# Bounds from the two-particle reduced Hamiltonian: 7 electrons in 6 orbitals of the methyleneamidogen radical

The methyleneamidogen radical (CH₂N, SMILES C=[N]). It lies in the yz plane. Bond lengths in Å: C–N 1.21; C–H3 1.10. We keep 7 electrons in 6 localized ROHF/6-31G orbitals of the doublet, and freeze the other 8. Filled in the mean field: 1 = σ(C–H3), 2 = sp(N), 3 = πx(C–N). Half filled: 4 = py(N). Empty: 5 = πx*(C–N), 6 = σ*(C–H3). Only the repulsion integrals that round to at least 20 millihartree in size are kept, and the mean field of the others is included in h.

H = Σ h_pq E_pq + ½ Σ (pq|rs) (E_pq E_rs − δ_qr E_ps), where E_pq = a†_p↑ a_q↑ + a†_p↓ a_q↓. It is defined by these rounded integrals, in units of 10 millihartree, with h_pq = h_qp and (pq|rs) = (qp|rs) = (rs|pq). Any others are zero.
h11 = −299, h22 = −341, h33 = −309, h44 = −313, h55 = −285, h66 = −209, h12 = 2, h14 = 19, h16 = −27, h26 = −2, h35 = 29, h46 = −15
(11|11) = 67, (11|22) = 27, (11|33) = 38, (11|44) = 32, (11|55) = 42, (11|66) = 63, (22|22) = 77, (22|33) = 47, (22|44) = 61, (22|55) = 50, (22|66) = 27, (33|33) = 50, (33|44) = 47, (33|55) = 51, (33|66) = 38, (44|44) = 63, (44|55) = 49, (44|66) = 32, (55|55) = 55, (55|66) = 41, (66|66) = 63
(13|13) = 2, (14|14) = 3, (15|15) = 3, (16|16) = 15, (23|23) = 4, (24|24) = 9, (25|25) = 6, (34|34) = 2, (35|35) = 16, (45|45) = 2, (46|46) = 3, (56|56) = 2
(11|14) = 6, (11|16) = 2, (11|35) = 10, (11|46) = −4, (22|14) = −6, (22|16) = 3, (22|26) = 2, (22|35) = −18, (22|46) = 8, (33|14) = −3, (33|16) = 7, (33|35) = −4, (33|46) = 3, (44|14) = −6, (44|16) = 3, (44|35) = −13, (44|46) = 7, (55|14) = −3, (55|16) = 9, (55|35) = −3, (55|46) = 4, (66|14) = 6, (66|35) = 9, (66|46) = −5
(13|15) = 2, (13|56) = 2, (14|16) = −2, (14|35) = 4, (14|46) = −2, (15|36) = 2, (15|56) = 2, (16|35) = 4, (16|46) = 3, (23|25) = −5, (24|26) = 2, (34|45) = −2, (35|46) = −4

Proved bounds are rounded outwards, and the gaps between them come from the printed numbers. Means, estimates and other approximate numbers below are rounded one at a time, so a list of them can miss its exact total in the last digit, and one that shows as zero may just be small. The bounds and gains that are used to compare choices come from unrounded coefficients, so a proof with rounded ones can differ from them. Choices that are combined are tuned again together, so their gains do not simply add.

The aim is to bound the lowest energy E of 7 electrons from below, with a proof that diagonalizes only a two-particle matrix.

## A trial state

H is small enough to diagonalize numerically, so we use the ground state and its energy to choose a short trial state, allowing up to nine configurations and 36 determinants in all. For an upper bound, mix these configurations, where |22↑↓↑0⟩ means a†_1↑ a†_1↓ a†_2↑ a†_2↓ a†_3↑ a†_4↓ a†_5↑ acting on the vacuum, and so on:
φ1 = |222↑00⟩
φ2 = |220↑20⟩
φ3 = |022↑02⟩
φ4 = |↑2↓↑↑↓⟩ − |↑2↓↑↓↑⟩ − |↓2↑↑↑↓⟩ + |↓2↑↑↓↑⟩
φ5 = |22↑↑↓0⟩ − 2|22↑↓↑0⟩ + |22↓↑↑0⟩
φ6 = |202↑20⟩
φ7 = |↑2↑2↓0⟩ − |↑2↓2↑0⟩
φ8 = |22↑0↓↑⟩ − |22↓0↑↑⟩
φ9 = |↑22002⟩
The determinant |222↑00⟩ has the energy −2·299 − 2·341 − 2·309 − 313 + 67 + 77 + 50 + 4·27 + 4·38 + 2·32 + 4·47 + 2·61 + 2·47 − 2·2 − 3 − 2·4 − 9 − 2 = −1315. By the Slater–Condon rules, the lower triangle of ⟨φi|H + 1315|φj⟩ is
φ1: 0
φ2: 16, 79
φ3: 15, 0, 180
φ4: −12, 0, 0, 460
φ5: 6, −6, 0, 6, 156
φ6: 6, 4, 0, 0, 0, 119
φ7: −8, −8, 0, 7, 0, 0, 223
φ8: −8, −8, 0, 7, 0, 0, 4, 266
φ9: −3, 0, 10, −4, 0, 0, 0, −6, 167
Take ψ = 50 φ1 − 9 φ2 − 4 φ3 + φ4 − 2 φ5 − 2 φ6 + φ7 + φ8 + φ9. Then ⟨ψ|H + 1315|ψ⟩ = −14277 and ⟨ψ|ψ⟩ = 2634, so E ≤ −1315 − 14277/2634 ≤ −1320.42.

## Putting every pair in the lowest pair state

Each of N particles belongs to N − 1 pairs, so H is the sum over all pairs of M/(N − 1), where M = h(1) + h(2) + (N − 1) v(1, 2) is Coleman's reduced Hamiltonian for two particles, and v is the repulsion. If M's lowest eigenvalue is m, then M − m is a sum of projectors on pair states, each of which contributes the square of an operator that removes a pair. There are N(N − 1)/2 pairs, so E ≥ N m/2.

Write s12 for the singlet pair state of orbitals 1 and 2, t12 for their triplets, and so on. The diagonal of M is 2 h_pp + (N − 1)(pp|pp) for s_pp, and h_pp + h_qq + (N − 1)((pp|qq) ± (pq|pq)) for s_pq and t_pq. All eigenvalues below include the off-diagonal elements too, and were bounded in exact arithmetic.

With N = 7 electrons, the diagonal is
s11 −196, s12 −478, s13 −368, s14 −402, s15 −314, s16 −40, s22 −220, s23 −344, s24 −234, s25 −290, s26 −388, s33 −318, s34 −328, s35 −192, s36 −290, s44 −248, s45 −292, s46 −312, s55 −240, s56 −236, s66 −40
t12 −478, t13 −392, t14 −438, t15 −350, t16 −220, t23 −392, t24 −342, t25 −362, t26 −388, t34 −352, t35 −384, t36 −290, t45 −316, t46 −348, t56 −260
Its lowest singlet and triplet eigenvalues are at least −479.72 and −480.57, so E ≥ −3.5·480.57 = −1681.995.

The same can be done with the 5 holes. The completely filled state has the energy −691. Holes repel each other as electrons do, and their one-particle matrix is minus the Fock matrix of that state, h′_pq = −h_pq − Σ_r (2 (pq|rr) − (pr|rq)):
h′11 = −149, h′22 = −141, h′33 = −159, h′44 = −173, h′55 = −207, h′66 = −236, h′12 = −2, h′14 = −4, h′16 = −19, h′35 = −3, h′46 = −9

With N = 5 holes, the diagonal is
s11 −30, s12 −182, s13 −148, s14 −182, s15 −176, s16 −73, s22 26, s23 −96, s24 −34, s25 −124, s26 −269, s33 −118, s34 −136, s35 −98, s36 −243, s44 −94, s45 −176, s46 −269, s55 −194, s56 −271, s66 −220
t12 −182, t13 −164, t14 −206, t15 −200, t16 −193, t23 −128, t24 −106, t25 −172, t26 −269, t34 −152, t35 −226, t36 −243, t45 −192, t46 −293, t56 −287
Its lowest singlet and triplet eigenvalues are at least −299.13 and −307.48, so E ≥ −691 − 2.5·307.48 = −1459.7.

Holes do better, so go on with holes. The bound is still about 139.3 below the upper bound.

## Limits on how the pairs can be distributed

From now on let s12 and t12 also stand for the mean numbers of hole pairs in those states, and n1 for the mean number of holes in orbital 1. Counting pairs gives 4 n1 = 2 s11 + Σ_q (s1q + t1q), over q ≠ 1. The bound lets all 10 pairs sit in one state, which fermions can't do. None of these quantities can be negative:
- 4 − Σ s, summed over all singlet states, which is half the excess of the total spin squared over its least value.
- 1 − n_p + s_pp, 2 − n_p − n_q + 2 s_pq and 6 − 3 n_p − 3 n_q + 2 t_pq, from squaring the operators that add a pair of holes (the D condition).
- n_p − 2 s_pp, n_p + s_pq − t_pq and 3 n_p − 3 s_pq − t_pq, from squaring the operators that flip a spin in p, or move a particle from p to q without or with a spin matrix (the G condition).
Subtracting any positive multiples of them from H only lowers it, and changes only the diagonal of M and a constant. Subtracting x s_pq or x t_pq lowers that element by 4x, and subtracting x n_p lowers each element by x for each of its particles in p.

Optimizing all 103 quantities together shows that they could raise the bound to about −1391.74 (computed, not proved), and we look for a short proof that comes close to that. We add a few quantities at a time, and stop when the rest would close little of the gap to the upper bound.

## Round 1

The bound so far would be reached by about these numbers of pairs, after sharing out any under 0.1 among the rest:
t36 = 2.23, t56 = 7.77
They imply n ≈ (0.00, 0.00, 0.56, 0.00, 1.94, 2.50), against (0.01, 0.00, 0.07, 1.00, 1.92, 1.98) in ψ. That puts more than two holes in orbital 6. By itself a quantity can help only if it is negative for these numbers, and it can be used most heavily if it is nearly zero in ψ. Each table has a selection of the quantities not yet subtracted. Of those that are clearly negative, it has up to seven that are most negative compared with their effect on M, and any with Σ s. Of those that are clearly positive, it has the one that is smallest in ψ. The last column is what each quantity would add alone, with the best multiples (computed, not proved).

| quantity | for these numbers | in ψ | gain |
| --- | --- | --- | --- |
| 4 − Σ s | 4.00 | 0.00 | 0.0 |
| 1 − n5 + s55 | −0.94 | 0.03 | 9.7 |
| 1 − n6 + s66 | −1.50 | 0.01 | 12.7 |
| 6 − 3 n1 − 3 n6 + 2 t16 | −1.50 | 0.01 | 28.2 |
| n3 + s36 − t36 | −1.67 | 0.00 | 6.7 |
| 2 − n5 − n6 + 2 s56 | −2.44 | 0.00 | 4.3 |
| n5 + s56 − t56 | −5.83 | 0.02 | 10.1 |
| n6 + s56 − t56 | −5.27 | 0.08 | 9.1 |

Optimizing these together, and leaving out those that add little, leads us to subtract
2.7(4 − Σ s) + 26.2(1 − n6 + s66) + 14.6(6 − 3 n1 − 3 n6 + 2 t16) + 4.4(n3 + s36 − t36) + 2.7(n5 + s56 − t56)

This leaves the constant 124.6 to pay, and the diagonal of M becomes
s11 68.4, s12 −127.4, s13 −97.8, s14 −127.4, s15 −124.1, s16 51.6, s22 36.8, s23 −89.6, s24 −23.2, s25 −115.9, s26 −188.2, s33 −116, s34 −129.6, s35 −94.3, s36 −184.2, s44 −83.2, s45 −167.9, s46 −188.2, s55 −188.6, s56 −203.7, s66 −174
t12 −138.2, t13 −124.6, t14 −162.2, t15 −158.9, t16 −196, t23 −132.4, t24 −106, t25 −174.7, t26 −199, t34 −156.4, t35 −233.1, t36 −159.8, t45 −194.7, t46 −223, t56 −208.9
Its lowest singlet and triplet eigenvalues are at least −233.1 and −233.13, so E ≥ −691 − 2.5·233.13 − 124.6 = −1398.425.

## Where the slack is

As we saw, all the quantities together give about −1391.74. They only change the diagonal of M. The full D, Q and G conditions, whose squares also mix different orbitals, would give about −1322.26 with the same limit on the spin (both computed, not proved).

The lower bound is at most 78.01 below the upper bound. Evaluating each nonnegative part in ψ shows where that slack lies.

| part | slack |
| --- | --- |
| 2.7(4 − Σ s) | 0.00 |
| 26.2(1 − n6 + s66) | 0.17 |
| 14.6(6 − 3 n1 − 3 n6 + 2 t16) | 0.08 |
| 4.4(n3 + s36 − t36) | 0.01 |
| 2.7(n5 + s56 − t56) | 0.04 |
| the pairs above the lowest eigenvalue of M | 77.70 |
| rounding of the total and of the rows above | 0.01 |

## Result

So, rounding outwards, −1398.43 ≤ E ≤ −1320.42 is proved for this Hamiltonian. The window is 78.01 wide (about 780 millihartree). Diagonalizing in floating point gives E ≈ −1320.88, which isn't part of the proof.